A Delsarte–Yudin test of an extended cyclic code of length 15 and dimension 5 over GF(2) as a ground state of −r on S¹⁴

N = 32 classical particles lie on the unit sphere in ℝ¹⁵, and r is the chord between two. The energy E sums −r over all 496 pairs, and E₀ is its minimum. The candidate is the sequences of length 14 over GF(2) that obey the linear recurrence with characteristic polynomial z⁵ + z⁴ + z³ + 1, each followed by its sum, with each symbol replaced by ±1 and the whole vector normalized.

Bounds are rounded outwards (lower ones down, upper ones up). Unlike other decimals, differences from a bound (also as percentages) use its printed value.

Words that differ in w places have the inner product 1 − (2/15)w. The code is linear, and listing it gives each word's partners as 7 at w = 6, 23 at w = 8, 1 at w = 14.

With t = x·y = 1 − r²/2, a pair has f(t) = −(2 − 2t)^(1/2). The zonal polynomials of S¹⁴ are P₁ = t, P₂ = (15t² − 1)/14, P₃ = (17t³ − 3t)/14, P₄ = (323t⁴ − 102t² + 3)/224, P₅ = (399t⁵ − 190t³ + 15t)/224, … Decimals are calculated from unrounded values, and then rounded.
t | partners n | f | P₂ | P₃ | P₄ | P₅
−13/15 | 1 | −1.9321836 | 11/15 | −2041/3375 | 24547/50625 | −95381/253125
−1/15 | 23 | −1.4605935 | −1/15 | 47/3375 | 577/50625 | −1067/253125
1/5 | 7 | −1.2649111 | −1/35 | −29/875 | −11/4375 | 157/21875
So E/N = ½ Σ n f = −22.190106. The candidate's structure factors S_k = 1 + Σ n P_k are S₁ = 0, S₂ = 0, S₃ = 544/1125, S₄ = 9728/5625, S₅ = 9728/16875, so it's a 2-design. Any configuration's S_k are sums of squares, and for h = Σ c_k P_k,
2E/N = 32c₀ − h(1) + Σ n (f − h) + Σ_(k≥1) c_k S_k.
A bound needs h ≤ f and c₁, c₂, … ≥ 0.

Interpolating f at its own −13/15, −13/15, −1/15, −1/15, 1/5, 1/5 gives Newton coefficients −1.9321836, 0.51754917, 0.089923037, 0.03629245, 0.023436595, 0.018146735, and h = −1.4018005 + 0.72399774 P₁ + 0.18078825 P₂ + 0.082198167 P₃ + 0.037227797 P₄ + 0.010187641 P₅. It proves E₀/N ≥ −22.2452, and misses the candidate by (c₃S₃ + c₄S₄ + c₅S₅)/2 ≈ 0.055.

In an ideal 3-design, the 31 partners would have Σt = −1, Σt² = 17/15, Σt³ = −1. Gauss quadrature puts them at the roots of 120t² + 105t − 1, that is at −0.8844, 0.0094, with weights 1.45, 29.55. Let h touch f nearby. The divided differences of f at −4/5, −4/5, 0, 0 are
order 0: −1.8973666, −1.8973666, −1.4142136, −1.4142136
order 1: 0.52704628, 0.60394129, 0.70710678
order 2: 0.096118769, 0.12895686
order 3: 0.041047615
Newton's products expand as
t + 4/5 = 4/5 + P₁
(t + 4/5)² = 53/75 + (8/5) P₁ + (14/15) P₂
(t + 4/5)²t = 8/75 + (347/425) P₁ + (112/75) P₂ + (14/17) P₃
So h = −1.4034272 + 0.71435048 P₁ + 0.15100862 P₂ + 0.033803918 P₃. The slack f − h = (t + 4/5)²t² f⁽⁴⁾(ξ)/24 is nonnegative, like every derivative of f. Hence E₀/N ≥ (32c₀ − h(1))/2 ≈ (32 × (−1.4034272) − (−0.5042642))/2, and
−22.2028 ≤ E₀/N ≤ −22.1901.

These bounds differ by 0.0127, which is 2.7% of the 0.464 saved over random positions. Of the slack, 0.2% comes from t = −13/15, 4.9% from t = −1/15, 30.0% from t = 1/5 and 64.9% from S₃. The candidate is not a ground state: numerical descent reaches a verified E/N ≤ −22.2014, which is below the candidate's E/N by 0.0113, or 89% of the gap. So −22.2028 ≤ E₀/N ≤ −22.2014.

Lower degrees give −22.272 (degree 1, contacts at −0.032) and −22.206 (degree 2, contacts at −1, 0.004).